Two-photon Rabi model: sixth level of a sector

A doublet (σz = ±1, σ₊ = σ₋† = |↑⟩⟨↓|) couples to an untruncated oscillator a. In units of a's quantum,
H = a†a + σz + 0.1(a² + a†²)(σ₊ + σ₋).
Enclose the sixth-lowest eigenvalue E among the states that H connects to |0,↓⟩ (no quanta).

Bounds are rounded outwards (lower ones down, upper ones up). Gaps come from the printed numbers.

a²σ₊ annihilates |0,↓⟩, and a†²σ₊ and a†²σ₋ alternately generate |0,↓⟩, |2,↑⟩, |4,↓⟩, |6,↑⟩, |8,↓⟩, …. In this chain d(n) = ⟨n|H|n⟩ and β(n) = ⟨n−1|H|n⟩², counting sites from 0.
|4j,↓⟩: d(2j) = 4j − 1, β(2j) = 0.01(4j)(4j−1).
|4j+2,↑⟩: d(2j+1) = (4j+2) + 1 = 4j + 3, β(2j+1) = 0.01(4j+2)(4j+1).
Thus d = −1, 3, 3, 7, 7, 11, 11, 15, … and β = 0, 0.02, 0.12, 0.3, 0.56, 0.9, 1.32, 1.82, ….

For any weight q > 0, a link can lower the energy by at most qψ(n)² + (β/q)ψ(n−1)², by a completed square. So H ≥ diag R, with R(n) = d(n) − q(n) − β(n+1)/q(n+1) and q(0) = 0. For the tail, q(2j) = 0.25(4j) and q(2j+1) = 0.25(4j+2) give
R(2j) = 4j − 1 − 0.25(4j) − 0.04(4j+1) = 2.84j − 1.04,
R(2j+1) = 4j + 3 − 0.25(4j+2) − 0.04(4j+3) = 2.84j + 2.38.
Beyond site 9, R(n) ≥ R(10) = 13.16 ≥ x = 9.775, so there the pivots of H − x, eliminated inwards by p(n) = d(n) − x − β(n+1)/p(n+1), are at least q(n). From q(10) = 5, rounding down:
p(9): 9.225 − 3.8/5 → 8.465
p(8): 5.225 − 3.06/8.465 → 4.863
p(7): 5.225 − 2.4/4.863 → 4.731
p(6): 1.225 − 1.82/4.731 → 0.84
p(5): 1.225 − 1.32/0.84 → −0.347
p(4): −2.775 + 0.9/0.347 → −0.182
p(3): −2.775 + 0.56/0.182 → 0.301
p(2): −6.775 − 0.3/0.301 → −7.772
p(1): −6.775 + 0.12/7.772 → −6.76
p(0): −10.775 + 0.02/6.76 → −10.773
With five negative pivots, Sylvester's law of inertia allows at most five levels below x, so E ≥ 9.775.

Cutting the chain after site 9 can only raise each level (Ritz). At x = 9.777, rounding up:
p(9): 9.223 → 9.223
p(8): 5.223 − 3.06/9.223 → 4.892
p(7): 5.223 − 2.4/4.892 → 4.733
p(6): 1.223 − 1.82/4.733 → 0.839
p(5): 1.223 − 1.32/0.839 → −0.35
p(4): −2.777 + 0.9/0.35 → −0.205
p(3): −2.777 + 0.56/0.205 → −0.045
p(2): −6.777 + 0.3/0.045 → −0.11
p(1): −6.777 + 0.12/0.11 → −5.686
p(0): −10.777 + 0.02/5.686 → −10.773
Six are negative, so E < 9.777.

Likewise, with more digits and enough sites to converge, for levels 1 to 7:
level | uncoupled | lower | upper
1 | −1 | −1.0051 | −1.0050
2 | 3 | 2.6189 | 2.6190
3 | 3 | 3.3091 | 3.3092
4 | 7 | 6.1856 | 6.1857
5 | 7 | 7.6496 | 7.6497
6 | 11 | 9.7764 | 9.7765
7 | 11 | 11.9296 | 11.9297
Levels 2 and 3 stay at least 0.690 apart.

Levels 5 to 7 have the mean spacing D ≈ 2.14. Each row is a separate certificate, whose pivots keep more digits than the worked ones.
last site kept | lower (pivots) | upper (chain cut there) | gap/D | time
5 | 7.48 (tail) | 11.23 | 1.8 | 5 ms
6 | 9.69 | 10.01 | 0.15 | 3 ms
7 | 9.771 | 9.798 | 0.013 | 3 ms
9 | 9.77638 | 9.77654 | 7.5e-5 | 4 ms
10 | 9.7764494 | 9.7764574 | 3.7e-6 | 5 ms
12 | 9.7764541437 | 9.7764541527 | 4.2e-9 | 5 ms
(tail): set by the least R further out.

The uncertified eigenvector's largest weights are 58.8% on |12,↓⟩, 31.3% on |10,↑⟩ and 4.8% on |14,↑⟩, with ⟨a†a⟩ ≈ 11.3 and ⟨σz⟩ ≈ −0.271.